Raising a lower bound a few operators at a time: one N=N bond and one N–H σ bond of cis-diazene with its N2–N3–H4 angle at 180°

cis-diazene (H₂N₂, SMILES [H]/N=N\[H], with its heavy atoms numbered from the left), with its N2–N3–H4 angle set to 180°. Bond lengths in Å: N2–N3 1.20; N3–H4 1.04. We keep 6 electrons in 6 atom-centred combinations of RHF/cc-pVDZ orbitals, and freeze the other 10. They are 1 = sp(N2→N3), 2 = sp(N3→N2), 3 = sp(N3→H4), 4 = s(H4), 5 = p(N2), 6 = p(N3).

Let a_p and b_p remove an up and a down electron from orbital p, and E_pq = a_p†a_q + b_p†b_q. Then H = Σ h_pq E_pq + ½ Σ (pq|rs) (E_pq E_rs − δ_qr E_ps) is defined by these rounded integrals, with h_pq = h_qp and (pq|rs) = (qp|rs) = (rs|pq). Any others are set to zero. That can drop small repulsion integrals, apart from their mean field, which we add to h. With that and the rounding, this H is only a model of the active space. Energies are in millihartree.
h11 = −3052, h22 = −3562, h33 = −3443, h44 = −2125, h55 = −2594, h66 = −3158, h12 = −767, h13 = −13, h14 = −122, h23 = −99, h24 = −56, h34 = −405, h56 = −117
(11|11) = 991, (11|22) = 639, (11|33) = 407, (11|44) = 254, (11|55) = 739, (11|66) = 466, (22|22) = 1017, (22|33) = 689, (22|44) = 364, (22|55) = 476, (22|66) = 741, (33|33) = 951, (33|44) = 525, (33|55) = 329, (33|66) = 715, (44|44) = 774, (44|55) = 222, (44|66) = 398, (55|55) = 728, (55|66) = 383, (66|66) = 723
(12|12) = 18, (13|13) = 18, (15|15) = 81, (16|16) = 4, (23|23) = 25, (24|24) = 15, (25|25) = 4, (26|26) = 93, (34|34) = 14, (35|35) = 2, (36|36) = 99, (46|46) = 5, (56|56) = 7
(11|12) = 17, (11|13) = −68, (11|14) = −10, (11|23) = −8, (11|24) = 44, (11|34) = −5, (11|56) = −6, (22|12) = 24, (22|14) = −4, (22|23) = −24, (22|24) = 78, (22|34) = −21, (22|56) = −6, (33|12) = −17, (33|13) = 69, (33|14) = −4, (33|23) = −59, (33|24) = 15, (33|34) = −3, (33|56) = −28, (44|12) = −5, (44|13) = 35, (44|14) = −4, (44|23) = −32, (44|24) = −43, (44|34) = 14, (44|56) = −10, (55|12) = −5, (55|13) = −46, (55|14) = −7, (55|23) = 2, (55|24) = 28, (55|34) = −2, (55|56) = −13, (66|12) = 3, (66|13) = 26, (66|14) = −3, (66|23) = −6, (66|24) = 36, (66|34) = −9, (66|56) = −14
(12|13) = −6, (12|14) = 2, (12|23) = 2, (12|24) = 3, (12|56) = 8, (13|23) = −10, (13|24) = −4, (13|56) = −3, (14|34) = 2, (15|16) = 9, (15|25) = 4, (15|26) = 26, (15|35) = −8, (15|36) = 9, (15|45) = −3, (15|46) = 4, (16|25) = 3, (16|26) = 7, (16|35) = −2, (16|36) = 8, (16|46) = 2, (23|56) = 2, (24|34) = −7, (25|26) = 8, (25|36) = 3, (26|35) = −7, (26|36) = 54, (26|46) = 7, (35|36) = −13, (36|46) = 6

E₀ is the lowest energy of this finite-basis H for 6 electrons with total spin 0. ⟨H⟩ is linear in the moments γ_pq = ⟨E_pq⟩ and Γ(pq|rs) = ⟨E_pq E_rs⟩ − δ_qr γ_ps, the spin-free one- and two-electron reduced density matrices (RDMs). As H is real, we can take the state to be real, with γ_pq = γ_qp and Γ(pq|rs) = Γ(rs|pq) = Γ(qp|sr). Minimizing ⟨H⟩ over all values of the moments that meet a chosen set of necessary conditions is a semidefinite program, and gives a lower bound (the variational 2-RDM method, or bootstrap).

Our operators are the excitations E_pq, the triplet excitations M_pq = √6 b_p†a_q, the singlet pairs S_pq = b_q a_p + b_p a_q, the triplet pairs T_pq = √6 a_q a_p, the hole pairs S† and T†, and c_p = √2 a_p and c†. The square roots only clear fractions. Averaging a state over all directions of its spin leaves γ and Γ unchanged, so we always do so, for trial states too. Then γ and Γ determine the averages of our operators' products. Normal ordering gives
⟨E_pq†E_rs⟩ = δ_pr γ_qs + Γ(qp|rs)
⟨M_pq†M_rs⟩ = 3δ_pr γ_qs − Γ(qp|rs) − 2Γ(qs|rp)
⟨S_pq†S_rs⟩ = Γ(pr|qs) + Γ(ps|qr)
⟨T_pq†T_rs⟩ = Γ(pr|qs) − Γ(ps|qr)
For holes, add 2δ_pq w_rs + 2δ_rs w_pq − δ_ps w_rq − δ_rq w_ps to each Γ(pq|rs), where w = δ − γ.

The N-representability conditions that we impose are:
- Sum rules, two for the number of electrons and one for the total spin: Σ γ_pp = 6, Σ_r Γ(pq|rr) = 5γ_pq and Σ_r Γ(pr|rq) = −γ_pq.
- Box bounds: 0 ≤ γ_pp ≤ 2, 0 ≤ Γ(pp|qq) ≤ 4, and any other γ is within ±1 and Γ within ±2.
- ⟨A†A⟩ ≥ 0 for each single operator A above.
- The square O†O has ⟨O†O⟩ ≥ 0 for every real combination O of the operators in a chosen basis, so that their moment matrix ⟨A†B⟩ is positive semidefinite. It has a block for each type of operator, and the constant 1 counts as type E. Complete blocks give the P (S, T), Q (S†, T†) and G (E, M) conditions.

This H is small enough to diagonalize, so we do that first. To make a trial state, we take the main kets of the exact lowest state, and optimize and round their amplitudes. This trial state, which we don't normalize, gives an upper bound. In its kets, pq creates the singlet pair a_p†b_q† + a_q†b_p†, and pp creates a_p†b_p†.
ψ = 50|12 33 56⟩ + 43|22 33 56⟩ + 42|11 33 56⟩ + 42|12 34 56⟩ + 38|22 33 55⟩ + 38|22 34 56⟩ + 34|11 33 66⟩ + 34|12 33 55⟩ + 33|11 34 56⟩ + 31|12 33 66⟩ + 29|22 34 55⟩ + 28|11 34 66⟩ + 27|12 34 66⟩ + 25|12 34 55⟩ + 24|11 33 55⟩ + 22|12 44 56⟩ + 22|22 33 66⟩ + 22|22 44 56⟩ + 20|22 34 66⟩ + 17|11 34 55⟩ + 16|11 44 56⟩ + 16|12 44 66⟩ + 15|11 44 66⟩ + 15|22 44 55⟩ + 13|22 44 66⟩ + 12|12 44 55⟩ + 8|11 44 55⟩ − 4|14 33 56⟩ + 4|15 26 33⟩ − 4|24 33 55⟩ + 3|12 36 45⟩ − 3|14 33 55⟩ + 3|15 26 34⟩ + 3|22 36 45⟩ − 3|22 55 66⟩ − 3|24 33 56⟩ − 2|11 22 33⟩ − 2|11 22 34⟩ − 2|11 23 55⟩ + 2|11 36 45⟩ − 2|12 55 66⟩ + 2|13 22 55⟩ + 2|15 26 44⟩ − |11 23 56⟩
Its energy is U ≈ −13147.401, and its correlation energy, counted from the determinant of its most occupied natural orbitals, is 85. The orbitals hold 0.96, 1.04, 1.32, 0.68, 1.00 and 1.00 electrons. By the gap we mean U minus the lower bound, and by a gain or loss a rise or fall of the lower bound. We also solve with complete blocks beforehand, and use that bound and E₀ to judge our progress and decide when to stop.

We start from 61 operators, and add 14 by a quick search that, after each solve, takes the candidate with the highest estimated gain per operator. That gives this basis:
Complete blocks: c, c†
Block E: all but E13, E14, E15, E16, E23, E25, E41, E42, E45, E52, E53, E54, E61, E63 and E64
Block M: M11, M12, M13, M14, M21, M22, M33, M34, M43, M44, M55, M56, M65, M66
Block S: S11, S12, S13, S22, S33, S34, S44, S55, S56, S66
Block S†: S11†, S12†, S22†, S23†, S33†, S34†, S44†, S55†, S56†, S66†
Block T: T12, T24, T34, T56
Block T†: T12†, T34†, T56†
The bound is then −13338.4.

At each step we look for single operators or small groups that would rule out the current minimizer, and shortlist them, mainly by cheap estimates that use ψ. We try each candidate by solving again, and keep the one that raises the bound most per operator. Those that we show or work through are picked afterwards: the winner, and a sample that favours large gains and violations. Choices are made before rounding, and ties or very near ties are broken arbitrarily. Gains, losses and computed bounds follow from the rounded gaps, so a very small gain or loss shows as zero. Moments, matrix entries, weights and other diagnostics are each rounded from unrounded values, so they can disagree in the last digits, or show as zero when small. Numbers are computed in floating point unless they are called proved. Proved bounds are rounded outwards, and the windows between them come from the printed numbers, as do percentages. By the minimizer we mean the optimal moments, taken near their analytic centre if they aren't unique.

The dual solution is a certificate: it writes ⟨H⟩ as the bound plus nonnegative terms, such as weighted squares. A term's slack is its value in ψ, so the slacks add up to the gap and show where the bound, or ψ, falls short. In a tight certificate, an operator's square can therefore have a large weight only if the operator nearly annihilates ψ. A certificate's split into squares isn't unique, so squares that we quote in different places can come from different splits. If a square averages to −v at the minimizer, forcing it up to zero should raise the bound by about kv²/2, where k is its stiffness. A new operator often gains more than that, since it allows other squares too. One extra solve gives the stiffness of every square: 1/k = gᵀ(∇²Φ)⁻¹g, where g is the gradient of that average with respect to the independent moments, and Φ = −μ Σ log det is the interior-point solver's barrier, summed over the blocks and scalar inequalities, at the central path's point with μ = gap/200.

Step 1. The gap is 191.0. We try 31 candidates, and show 9.
Terms with most slack, taking at most one from each block: the square of E36 + 0.58 E26 + 0.39 E62 − 0.15 E35 + … with weight 93 has 33; the square of M55 − 0.92 M56 − 0.92 M11 − 0.78 M21 + … with weight 8.2 has 22; 6.0(2 − Γ(15|45)) has 12.
(a) The minimizer has Γ(25|63) = −2 (−0.01 in ψ; coefficient 6 in ⟨H⟩, counting every term with this moment), γ33 = 1.27, γ66 = 1.02, Γ(22|33) = 1.32, Γ(23|32) = −0.71, Γ(23|65) = −0.17, Γ(55|66) = 0.67 and Γ(56|65) = 0.67. For O = M56 − 0.9 M23,
⟨O†O⟩ = [3γ66 − 2Γ(55|66) − Γ(56|65)] + 0.81[3γ33 − 2Γ(22|33) − Γ(23|32)] + 1.8[Γ(23|65) + 2Γ(25|63)] = 1.05 + 1.52 − 7.51 = −4.94, against 2.5 in ψ.
Adding M23 would give the enlarged matrix the lowest eigenvalue −4.0, whose eigenvector's square has stiffness 12, which suggests a gain of 96. It gains 45.9.
(b) The minimizer has Γ(16|46) = −2 (0.00 in ψ; coefficient 4 in ⟨H⟩), γ11 = 0.97, γ44 = 0.73, Γ(11|44) = 0.71, Γ(14|41) = −0.40 and Γ(66|66) = 0.36. For O = S14† + S66†,
⟨O†O⟩ = [2 − γ11 − γ44 + Γ(11|44) + Γ(14|41)] + [4 − 4γ66 + 2Γ(66|66)] + 4Γ(16|46) = 0.61 + 0.64 − 8.00 = −6.75, against 1.3 in ψ.
Adding S14† would give eigenvalue −5.4 and stiffness 6.3, so we expect 92. It gains 22.5.
Gains from other candidates: E16 → 31.0; E23 → 32.1; E63 → 10.1; E64 → 5.3; M16, M46 and M64 → 11.8; S14 → 33.5; T13 → 7.3.
We keep M23, which moves an electron from sp(N3→H4) to sp(N3→N2) and flips its spin. The operator M23 + M13 puts an electron into the bonding combination of sp(N3→N2) and sp(N2→N3), φ2 + φ1 (where φ_p is orbital p), which already holds 1.98 electrons. So its square averages to only 0.078 in ψ, against 1.9 for M23 alone. The new certificate has M23 in the square of M23 − 0.77 M66 + 0.74 M13 − 0.72 M21 + …, with weight 20.

Step 2. The gap is 145.1. We try 31 candidates, and show 12.
(a) The minimizer has Γ(16|46) = −2 (0.00 in ψ; coefficient 4 in ⟨H⟩), γ11 = 0.97, γ44 = 0.72, γ66 = 1.03, Γ(11|44) = 0.71, Γ(14|41) = −0.40 and Γ(66|66) = 0.38. For O = S14† + S66†,
⟨O†O⟩ = [2 − γ11 − γ44 + Γ(11|44) + Γ(14|41)] + [4 − 4γ66 + 2Γ(66|66)] + 4Γ(16|46) = 0.62 + 0.64 − 8.00 = −6.74, against 1.3 in ψ.
Adding S14† would give eigenvalue −5.4 and stiffness 7.9, so we expect 115. It gains 23.9.
(b) The minimizer has Γ(26|53) = −0.39 (0.00 in ψ; coefficient −14 in ⟨H⟩) and Γ(15|53) = −0.27 (−0.02 in ψ; coefficient −16 in ⟨H⟩). For A = E62, B = E51 and C = E53,
⟨A†A⟩ = γ22 + Γ(26|62) = 0.41
⟨A†B⟩ = Γ(15|62) = −0.39, ⟨B†B⟩ = γ11 + Γ(15|51) = 0.40
⟨A†C⟩ = Γ(26|53) = −0.39, ⟨B†C⟩ = γ13 + Γ(15|53) = −0.23, ⟨C†C⟩ = γ33 + Γ(35|53) = 0.72
So O = A + 0.9B + 0.7C has ⟨O†O⟩ = −0.45, against 0.39 in ψ.
Adding E53 would give eigenvalue −0.21 and stiffness 140, so we expect 3.1. It gains 4.5.
(c) The minimizer has Γ(15|45) = 2 (0.00 in ψ; coefficient −6 in ⟨H⟩) and Γ(55|55) = 0.32. For O = S14 − S55,
⟨O†O⟩ = [Γ(11|44) + Γ(14|41)] + 2Γ(55|55) − 4Γ(15|45) = 0.31 + 0.64 − 8.00 = −7.05, against 1.0 in ψ.
Adding S14 would give eigenvalue −5.5 and stiffness 8.0, so we expect 121. It gains 34.4.
Gains from other candidates: E45 → 13.5; E54 → 5.2; E61 → 11.1; E64 → 10.1; M15 and M54 → 8.9; M16, M61 and M64 → 11.3; M24 → 15.3; M32 → 15.3; T13 → 5.0.
We keep S14, which takes a singlet pair from sp(N2→N3) and s(H4). The operator S14 − 0.7 S13 takes an electron from the antibonding combination of s(H4) and sp(N3→H4), φ4 − 0.7φ3, which holds only 0.02 electrons. So its square averages to only 0.016 in ψ, against 0.32 for S14 alone. The new certificate has S14 in the square of S14 − 0.58 S11 − 0.55 S13 + 0.45 S12 + …, with weight 69, and its cross terms with S14 supply 62 of the coefficient 88 of Γ(11|24) in ⟨H⟩.

Step 3. The gap is 110.7. We try 29 candidates, and show 10.
Terms with most slack: the square of E36 + 0.54 E26 + 0.29 E62 + 0.19 E46 + … with weight 63 has 19; the square of M21 + 0.96 M11 + 0.81 M44 − 0.66 M23 + … with weight 32 has 9; 4.0(2 − Γ(14|65)) has 8.
(a) The minimizer has Γ(25|63) = 0.43 (−0.01 in ψ; coefficient 6 in ⟨H⟩) and Γ(25|53) = 0.29 (−0.01 in ψ; coefficient 0 in ⟨H⟩). For A = M65, B = M32 and C = M55,
⟨A†A⟩ = 3γ55 − 2Γ(55|66) − Γ(56|65) = 1.00
⟨A†B⟩ = −Γ(23|65) − 2Γ(25|63) = −0.91, ⟨B†B⟩ = 3γ22 − 2Γ(22|33) − Γ(23|32) = 1.16
⟨A†C⟩ = −3Γ(55|56) = −1.33, ⟨B†C⟩ = −Γ(23|55) − 2Γ(25|53) = −0.79, ⟨C†C⟩ = 3γ55 − 3Γ(55|55) = 1.93
So O = A + 0.8B + 0.7C has ⟨O†O⟩ = −1.5, against 0.73 in ψ.
Adding M32 would give eigenvalue −1.0 and stiffness 27, so we expect 14. It gains 17.6.
(b) The minimizer has Γ(14|66) = −2 (−0.02 in ψ; coefficient −6 in ⟨H⟩), Γ(14|55) = 1.95 (−0.02 in ψ; coefficient −14 in ⟨H⟩), γ44 = 0.72, γ55 = 0.97, γ66 = 1.03, Γ(14|41) = −0.36, Γ(55|55) = 0.33, Γ(55|66) = 0.64 and Γ(66|66) = 0.39. For O = E14 − 0.7 E55 + 0.7 E66,
⟨O†O⟩ = [γ44 + Γ(14|41)] + 0.49[γ55 + Γ(55|55)] + 0.49[γ66 + Γ(66|66)] − 1.4Γ(14|55) + 1.4Γ(14|66) − 0.98Γ(55|66) = 0.36 + 0.64 + 0.70 − 2.73 − 2.80 − 0.63 = −4.46, against 1.0 in ψ.
Adding E14 would give eigenvalue −2.7 and stiffness 3.7, so we expect 13. It gains 21.3.
Gains from other candidates: E23 → 20.1; E41 → 15.0; E63 → 6.7; M31 → 7.3; S14† → 5.9; T14 → 2.6; T16, T45 and T46 → 13.3; T15†, T16† and T45† → 13.0.
We keep E14, which moves an electron from s(H4) to sp(N2→N3). The operator E14 + E24 puts an electron into the bonding combination of sp(N2→N3) and sp(N3→N2), φ1 + φ2, which already holds 1.98 electrons. So its square averages to only 0.021 in ψ, against 0.36 for E14 alone. The new certificate has E14 in the square of E44 − 0.72 E24 − 0.65 E14 + 0.28 E12 − 1.16 + …, with weight 65, and its cross terms with E14 supply −24 of the coefficient −112 of γ24 in ⟨H⟩.

Step 4. The gap is 89.4. We try 29 candidates, and show 6.
Slack in each block or other part of the certificate, leaving out any that rounds to zero: E 49, M 19, S 8, S† 9, c† 4.
The off-diagonal moments that lower the minimizer's energy most, relative to ψ, are Γ(26|63) = −0.35 (−0.01 in ψ; coefficient 108 in ⟨H⟩), Γ(13|55) = 0.32 (0.04 in ψ; coefficient −92 in ⟨H⟩) and Γ(26|36) = −0.15 (0.00 in ψ; coefficient 108 in ⟨H⟩).
The minimizer has Γ(25|54) = −0.42 (0.02 in ψ; coefficient 0 in ⟨H⟩) and Γ(25|53) = 0.30 (−0.01 in ψ; coefficient 0 in ⟨H⟩). For A = M24, B = M23 and C = M55,
⟨A†A⟩ = 3γ44 − 2Γ(22|44) − Γ(24|42) = 1.03
⟨A†B⟩ = 3γ34 − 2Γ(22|34) − Γ(23|42) = 1.33, ⟨B†B⟩ = 3γ33 − 2Γ(22|33) − Γ(23|32) = 1.92
⟨A†C⟩ = −Γ(24|55) − 2Γ(25|54) = 0.90, ⟨B†C⟩ = −Γ(23|55) − 2Γ(25|53) = −0.78, ⟨C†C⟩ = 3γ55 − 3Γ(55|55) = 1.92
So O = A − 0.7B − 0.6C has ⟨O†O⟩ = −0.94, against 0.78 in ψ.
Adding M24 would give eigenvalue −0.87 and stiffness 0.15, so we expect 0.1. It gains 8.0.
Other candidates:
add | lowest eigenvector of the enlarged matrix | eigenvalue −v | eigenvector's square in ψ | k | kv²/2 | gain
E13 | 0.6 E13 − 0.4 E55 + 0.4 E66 − 0.4 E65 + … | −0.46 | 0.056 | 130 | 14 | 14.4
E23 | 0.6 E23 − 0.5 E65 + 0.3 E66 − 0.3 E24 + … | −0.30 | 0.074 | 91 | 4.1 | 15.8
M32 | 0.6 M65 + 0.6 M32 − 0.3 M66 + 0.3 M55 + … | −1.0 | 0.37 | 28 | 14 | 17.2
S13† | 0.6 S13† + 0.5 S66† + 0.5 S23† + 0.3 S33† + … | −0.26 | 0.045 | 21 | 0.7 | 14.1
T14† | 0.9 T56† + 0.3 T14† − 0.1 T12† + 0.1 T34† | −0.15 | 0.14 | 23 | 0.3 | 0.5
We keep M32, which moves an electron from sp(N3→N2) to sp(N3→H4) and flips its spin.

Step 5. The gap is 72.2. We try 30 candidates, and show 10.
The minimizer has Γ(25|36) = 0.34 (0.00 in ψ; coefficient 6 in ⟨H⟩). For A = T56, B = T24 and C = T23,
⟨A†A⟩ = Γ(55|66) − Γ(56|65) = 0.00
⟨A†B⟩ = Γ(25|46) − Γ(26|45) = 0.03, ⟨B†B⟩ = Γ(22|44) − Γ(24|42) = 1.14
⟨A†C⟩ = Γ(25|36) − Γ(26|35) = 0.31, ⟨B†C⟩ = Γ(22|34) − Γ(23|42) = 1.44, ⟨C†C⟩ = Γ(22|33) − Γ(23|32) = 1.97
So O = A + 0.6B − 0.5C has ⟨O†O⟩ = −0.24, against 0.034 in ψ.
Adding T23 would give eigenvalue −0.16 and stiffness 25, so we expect 0.3. It gains 0.8.
Other candidates:
add | eigenvector | −v | in ψ | k | kv²/2 | gain
E13 | 0.5 E13 + 0.4 E66 − 0.4 E65 − 0.4 E55 + … | −0.23 | 0.046 | 130 | 3.4 | 8.3
E23 | 0.6 E23 − 0.4 E56 − 0.4 E24 + 0.3 E14 + … | −0.23 | 0.12 | 69 | 1.8 | 12.1
M31 | 0.6 M31 − 0.6 M56 − 0.3 M32 − 0.3 M66 + … | −0.44 | 0.056 | 15 | 1.5 | 5.8
S23 | 0.6 S23 − 0.5 S56 + 0.4 S55 + 0.4 S66 + … | −0.38 | 0.054 | 37 | 2.7 | 2.8
S24 | 0.6 S24 − 0.6 S66 − 0.2 S13 − 0.2 S14 + … | −0.52 | 0.035 | 0.60 | 0.1 | 4.4
S13† | 0.6 S23† + 0.5 S13† + 0.4 S33† + 0.4 S66† + … | −0.20 | 0.065 | 190 | 3.8 | 14.8
T13 | 0.7 T56 + 0.5 T24 − 0.4 T13 + 0.4 T12 + … | −0.18 | 0.028 | 32 | 0.5 | 3.4
T14† | T56† + 0.3 T14† + 0.1 T34† − 0.08 T12† | −0.14 | 0.14 | 26 | 0.3 | 0.7
T15†, T25†, T36† | 0.7 T15† + 0.6 T25† − 0.5 T36† | −0.31 | 0.22 | 32 | 1.5 | 1.8
We keep S13†, which puts a singlet pair into sp(N2→N3) and sp(N3→H4). The operator S13† + S23† puts an electron into the bonding combination of sp(N2→N3) and sp(N3→N2), φ1 + φ2, which already holds 1.98 electrons. So its square averages to only 0.013 in ψ, against 0.36 for S13† alone. The new certificate has S13† in the square of S33† + 0.93 S23† + 0.82 S13† − 0.22 S11† + …, with weight 60, and its cross terms with S13† supply −44 of the coefficient −136 of Γ(11|13) in ⟨H⟩.

Step 6. The gap is 57.4. We try 29 candidates, and show 11.
Terms with most slack: the square of E33 + 0.9 E22 + 0.76 E66 − 2.9 + … with weight 211 has 12; the square of M66 + 0.78 M21 + 0.76 M11 + 0.66 M44 + … with weight 49 has 7.
(a) The minimizer has Γ(15|46) = −0.26 (0.00 in ψ; coefficient 8 in ⟨H⟩) and Γ(16|45) = 0.20 (0.00 in ψ; coefficient 0 in ⟨H⟩). For A = T56, B = T14 and C = T24,
⟨A†A⟩ = Γ(55|66) − Γ(56|65) = 0.00
⟨A†B⟩ = Γ(15|46) − Γ(16|45) = −0.46, ⟨B†B⟩ = Γ(11|44) − Γ(14|41) = 0.99
⟨A†C⟩ = Γ(25|46) − Γ(26|45) = 0.04, ⟨B†C⟩ = Γ(12|44) − Γ(14|42) = 0.99, ⟨C†C⟩ = Γ(22|44) − Γ(24|42) = 1.10
So O = A + 0.7B − 0.5C has ⟨O†O⟩ = −0.62, against 0.046 in ψ.
Adding T14 would give eigenvalue −0.35 and stiffness 10, so we expect 0.6. It gains 0.5.
(b) The minimizer has Γ(23|56) = 0.24 (0.00 in ψ; coefficient 4 in ⟨H⟩). For A = E14, B = E23, C = E65 and D = E66,
⟨A†A⟩ = γ44 + Γ(14|41) = 0.372
⟨A†B⟩ = Γ(14|32) = −0.473, ⟨B†B⟩ = γ33 + Γ(23|32) = 0.63
⟨A†C⟩ = Γ(14|56) = 0.046, ⟨B†C⟩ = Γ(23|56) = 0.243, ⟨C†C⟩ = γ55 + Γ(56|65) = 1.66
⟨A†D⟩ = Γ(14|66) = 0.029, ⟨B†D⟩ = Γ(23|66) = 0.01, ⟨C†D⟩ = γ56 + Γ(56|66) = 1.36, ⟨D†D⟩ = γ66 + Γ(66|66) = 1.34
So O = A + 0.9B − 0.6C + 0.5D has ⟨O†O⟩ = −0.13, against 0.14 in ψ.
Adding E23 would give eigenvalue −0.19 and stiffness 76, so we expect 1.4. It gains 10.3.
Gains from other candidates: E13 → 7.6; E41 → 5.2; E42 → 1.9; E63 → 1.2; M31 → 5.2; M42 → 4.0; S15† and S25† → 1.6; S15†, S25† and S26† → 4.3; T13 → 4.0.
We keep E23, which moves an electron from sp(N3→H4) to sp(N3→N2). The operator E23 − 1.4 E24 takes an electron from the antibonding combination of sp(N3→H4) and s(H4), φ3 − 1.4φ4, which holds only 0.02 electrons. So its square averages to only 0.037 in ψ, against 0.64 for E23 alone. The new certificate has E23 in the square of E11 − 0.72 E44 − 0.45 E23 + 0.41 E24 − 0.72 + …, with weight 134.

Step 7. The gap is 47.1. We try 30 candidates.
Off the diagonal, the energy is lowered most by Γ(13|55) = 0.18 (0.04 in ψ; coefficient −92 in ⟨H⟩), Γ(26|36) = −0.08 (0.00 in ψ; coefficient 108 in ⟨H⟩) and Γ(26|62) = −0.63 (−0.53 in ψ; coefficient 93 in ⟨H⟩).
As a check, we then solve for each operator not yet in block E, with these gains: E13 → 8.8; E15 → 1.4; E16 → 1.8; E25 → 0.5; E41 → 6.2; E42 → 4.2; E45 → 0.7; E52 → 0.5; E53 → 0.8; E54 → 0.0; E61 → 1.9; E63 → 0.9; E64 → 0.5.
And for each not yet in block M: M15 → 0.0; M16 → 0.0; M24 → 5.0; M25 → 0.0; M26 → 0.0; M31 → 2.3; M35 → 0.0; M36 → 0.0; M41 → 2.2; M42 → 4.4; M45 → 0.0; M46 → 0.0; M51 → 0.0; M52 → 0.0; M53 → 0.0; M54 → 0.0; M61 → 0.0; M62 → 0.0; M63 → 0.0; M64 → 0.0.
And for each not yet in block T: T13 → 1.0; T14 → 1.4; T15 → 0.0; T16 → 0.0; T23 → 0.7; T25 → 0.0; T26 → 0.0; T35 → 0.0; T36 → 0.0; T45 → 0.0; T46 → 0.0.
The best of these is also the best of our candidates. We keep E13, which moves an electron from sp(N3→H4) to sp(N2→N3). To see why E23 and E13 go together, note that E23|11 33 56⟩ = −E13|12 33 56⟩. These kets have amplitudes 42 and 50 in ψ, so they cancel in E23 + 0.84 E13. Its square averages to 0.033 in ψ, against 0.64 for E23 alone. The new certificate has E13 in the square of E33 + 0.95 E66 − 0.92 E11 + 0.57 E13 + 0.52 E23 + …, with weight 45, and its cross terms with E13 supply 48 of the coefficient 52 of Γ(13|66) in ⟨H⟩.

Step 8. The gap is 38.3. We try 30 candidates, and show 10.
Slack by part: E 15.7, M 13.0, S 2.8, S† 6.5, T 0.3.
Terms with most slack: the square of M11 − 0.44 M12 + 0.42 M21 + 0.27 M44 + … with weight 223 has 6; the square of E33 + 0.73 E66 − 0.52 E11 − 1.68 + … with weight 234 has 4.5; the square of S33† + 0.75 S23† + 0.64 S34† + 0.51 S22† + … with weight 54 has 4.3.
(a) The minimizer has Γ(15|46) = −0.24 (0.00 in ψ; coefficient 8 in ⟨H⟩) and Γ(16|45) = 0.14 (0.00 in ψ; coefficient 0 in ⟨H⟩). For A = T56, B = T14 and C = T24,
⟨A†A⟩ = Γ(55|66) − Γ(56|65) = 0.00
⟨A†B⟩ = Γ(15|46) − Γ(16|45) = −0.38, ⟨B†B⟩ = Γ(11|44) − Γ(14|41) = 0.95
⟨A†C⟩ = Γ(25|46) − Γ(26|45) = 0.03, ⟨B†C⟩ = Γ(12|44) − Γ(14|42) = 1.00, ⟨C†C⟩ = Γ(22|44) − Γ(24|42) = 1.11
So O = A + 0.7B − 0.6C has ⟨O†O⟩ = −0.54, against 0.025 in ψ.
Adding T14 would give eigenvalue −0.30 and stiffness 9.2, so we expect 0.4. It gains 1.4.
(b) The minimizer has Γ(12|41) = 0.06 (−0.01 in ψ; coefficient 4 in ⟨H⟩) and Γ(14|22) = −0.038 (−0.006 in ψ; coefficient −8 in ⟨H⟩). For A = E32, B = E41, C = E21 and D = E22,
⟨A†A⟩ = γ22 + Γ(23|32) = 0.374
⟨A†B⟩ = Γ(14|32) = −0.487, ⟨B†B⟩ = γ11 + Γ(14|41) = 0.644
⟨A†C⟩ = Γ(12|32) = 0.015, ⟨B†C⟩ = Γ(12|41) = 0.055, ⟨C†C⟩ = γ11 + Γ(12|21) = 1.50
⟨A†D⟩ = Γ(22|23) = 0.015, ⟨B†D⟩ = Γ(14|22) = −0.038, ⟨C†D⟩ = γ12 + Γ(12|22) = 1.480, ⟨D†D⟩ = γ22 + Γ(22|22) = 1.54
So O = A + 0.8B − 0.6C + 0.6D has ⟨O†O⟩ = −0.054, against 0.036 in ψ.
Adding E41 would give eigenvalue −0.062 and stiffness 590, so we expect 1.1. It gains 3.4.
Gains from other candidates: E25 → 0.8; E53 → 0.9; M31 → 2.2; M41 → 2.1; M42 → 3.0; S23 → 1.5; S24 → 1.0; S14† → 2.0.
We keep E41, which moves an electron from sp(N2→N3) to s(H4). Note that E32|22 34 56⟩ = −E41|12 33 56⟩. These kets have amplitudes 38 and 50 in ψ, so they cancel in E32 + 0.76 E41. Its square averages to 0.017 in ψ, against 0.36 for E32 alone. The new certificate has E41 in the square of E22 − 0.69 E44 + 0.47 E32 + 0.27 E41 − 0.82 + …, with weight 170, and its cross terms with E41 supply −140 of the coefficient −244 of γ14 in ⟨H⟩.

Step 9. The gap is 34.9. We try 30 candidates, and show 11.
(a) The minimizer has Γ(26|62) = −0.61 (−0.53 in ψ; coefficient 93 in ⟨H⟩) and Γ(26|63) = −0.06 (−0.01 in ψ; coefficient 108 in ⟨H⟩). For A = S26†, B = S16† and C = S36†,
⟨A†A⟩ = 2 − γ22 − γ66 + Γ(22|66) + Γ(26|62) = 0.32
⟨A†B⟩ = −γ12 + Γ(12|66) + Γ(16|62) = −0.483, ⟨B†B⟩ = 2 − γ11 − γ66 + Γ(11|66) + Γ(16|61) = 0.71
⟨A†C⟩ = −γ23 + Γ(23|66) + Γ(26|63) = −0.07, ⟨B†C⟩ = −γ13 + Γ(13|66) + Γ(16|63) = −0.10, ⟨C†C⟩ = 2 − γ33 − γ66 + Γ(33|66) + Γ(36|63) = 0.25
So O = A + 0.7B + 0.5C has ⟨O†O⟩ = −0.086, against 0.067 in ψ.
Adding S16†, S26† and S36† would give eigenvalue −0.051 and stiffness 1100, so we expect 1.4. They gain 2.2, though none of them helps alone.
(b) The minimizer has Γ(16|53) = −0.11 (−0.01 in ψ; coefficient −4 in ⟨H⟩) and Γ(25|63) = 0.04 (−0.01 in ψ; coefficient 6 in ⟨H⟩). For A = M31, B = M56, C = M32 and D = M65,
⟨A†A⟩ = 3γ11 − 2Γ(11|33) − Γ(13|31) = 0.97
⟨A†B⟩ = −Γ(13|56) − 2Γ(16|53) = 0.20, ⟨B†B⟩ = 3γ66 − 2Γ(55|66) − Γ(56|65) = 0.90
⟨A†C⟩ = 3γ12 − 2Γ(12|33) − Γ(13|32) = 1.00, ⟨B†C⟩ = −Γ(23|56) − 2Γ(26|53) = −0.03, ⟨C†C⟩ = 3γ22 − 2Γ(22|33) − Γ(23|32) = 1.09
⟨A†D⟩ = −Γ(13|65) − 2Γ(15|63) = 0.00, ⟨B†D⟩ = −3Γ(56|56) = −0.90, ⟨C†D⟩ = −Γ(23|65) − 2Γ(25|63) = −0.15, ⟨D†D⟩ = 3γ55 − 2Γ(55|66) − Γ(56|65) = 0.98
So O = A − B − 0.9C − 0.9D has ⟨O†O⟩ = −0.57, against 0.14 in ψ.
Adding M31 would give eigenvalue −0.18 and stiffness 33, so we expect 0.5. It gains 2.0.
Gains from other candidates: E15 → 1.3; E16 → 1.9; E61 → 1.7; E63 → 1.1; S23 → 1.5; S24 → 1.3; S15† and S25† → 1.1; T13 → 0.5; T14 → 0.7.
We keep M31, which moves an electron from sp(N2→N3) to sp(N3→H4) and flips its spin. Note that M31|12 34 56⟩ = M32|22 34 56⟩. These kets have amplitudes 42 and 38 in ψ, so they cancel in M31 − 1.1 M32. Its square averages to 0.066 in ψ, against 0.95 for M31 alone. The new certificate has M31 in the square of M11 − 0.56 M12 + 0.47 M32 − 0.43 M31 + 0.22 M66 + …, with weight 43, and its cross terms with M31 supply all of the coefficient 16 of Γ(16|63) in ⟨H⟩.

In tables, O combines the new operators, and perhaps some already in the basis, so that its square has a negative average at the minimizer.

Steps 10 to 22, showing only what we keep:
step | gap | add | O | ⟨O†O⟩ | in ψ | gain
10 | 32.9 | E16 | E36 + 0.9 E26 + 0.6 E16 + 0.5 E46 | −0.10 | 0.066 | 2.1
11 | 30.8 | E61 | E62 − 0.9 E61 + 0.8 E36 − 0.6 E35 | −0.19 | 0.058 | 1.6
12 | 29.15 | E52 | E36 − E51 + 0.8 E52 + 0.6 E46 | −0.10 | 0.041 | 2.57
13 | 26.58 | E63 | E62 − 0.7 E61 + 0.3 E52 + 0.2 E63 | −0.026 | 0.025 | 3.20
14 | 23.38 | E54 | E54 + 0.7 E63 + 0.5 E52 + 0.5 E62 | −0.12 | 0.055 | 1.23
15 | 22.15 | E15 | E26 + E54 + 0.9 E15 + 0.6 E63 | −0.062 | 0.063 | 1.40
16 | 20.75 | E25 | E15 + 0.7 E25 − 0.3 E16 | −0.033 | 0.0044 | 2.31
17 | 18.44 | E64 | E64 − 0.8 E25 − 0.8 E63 − 0.7 E15 | −0.11 | 0.037 | 1.53
18 | 16.91 | E45 | E45 + 0.9 E35 − 0.8 E61 + 0.8 E62 − 0.4 E46 | −0.058 | 0.027 | 0.75
19 | 16.16 | S24† | S23† − S34† − 0.9 S44† + 0.7 S24† | −0.026 | 0.024 | 0.51
20 | 15.65 | E42 | E41 − E42 − 0.7 E66 + 0.6 E55 + 0.5 E65 − 0.4 E56 | −0.079 | 0.042 | 0.29
21 | 15.36 | E53 | E26 + 0.7 E16 + 0.6 E54 − 0.5 E53 − 0.3 E25 + 0.1 E36 | −0.015 | 0.017 | 0.31
22 | 15.05 | S15†, S16†, S25†, S26† | S15† + S26† + 0.8 S16† + 0.8 S25† | −0.14 | 0.009 | 1.02

At step 22 we also tried adding many operators at once and pruning them, but got no better small group. With 25 operators added, the bound is −13161.43 and the gap is 14.03. We stop here, because little is left to gain in this way.

To judge what completing one block would gain, we can add up kv²/2 over the negative eigenvectors that it would have at the last minimizer:
block | lowest eigenvalue | Σ kv²/2 | gain
M | −0.025 | 0.49 | 0.99
S | −0.010 | 0.26 | 0.43
S† | −0.011 | 0.46 | 0.57
T | −0.0054 | 0.19 | 0.33
T† | −0.0088 | 0.41 | 0.57
Completing every block, which gives all of P, Q and G, would leave a gap of 11.97. Adding the T1 and T2 conditions as well, ⟨O†O + OO†⟩ ≥ 0 for every cubic O, would leave 3.61.

The sum-of-squares certificate for the conditions that we chose, rounded to rational numbers and verified in exact arithmetic, proves E₀ ≥ −13161.43. These are some of its main squares:
weight | operator | slack
531 | E33 + 0.7 E66 + 0.6 E44 − 2.84 + … | 1.3
376 | E11 + 0.42 E21 − 0.34 E12 − 1.25 + … | 0.7
349 | E22 + 0.43 E12 − 0.41 E21 − 1.29 + … | 0.6
244 | E44 + 0.6 E34 − 0.29 E43 − 1.3 + … | 0.4
145 | M11 − 0.39 M12 + 0.38 M55 + 0.36 M21 + … | 1.0
49 | M22 − 0.67 M21 + 0.49 M12 + 0.38 M66 + … | 0.3

With the trial state, we have proved −13161.43 ≤ E₀ ≤ −13147.40, a window of 14.03, or 17% of ψ's correlation energy. Our earlier diagonalization gave E₀ ≈ −13150.84, so the lower bound is off by 10.59 and the upper by 3.44.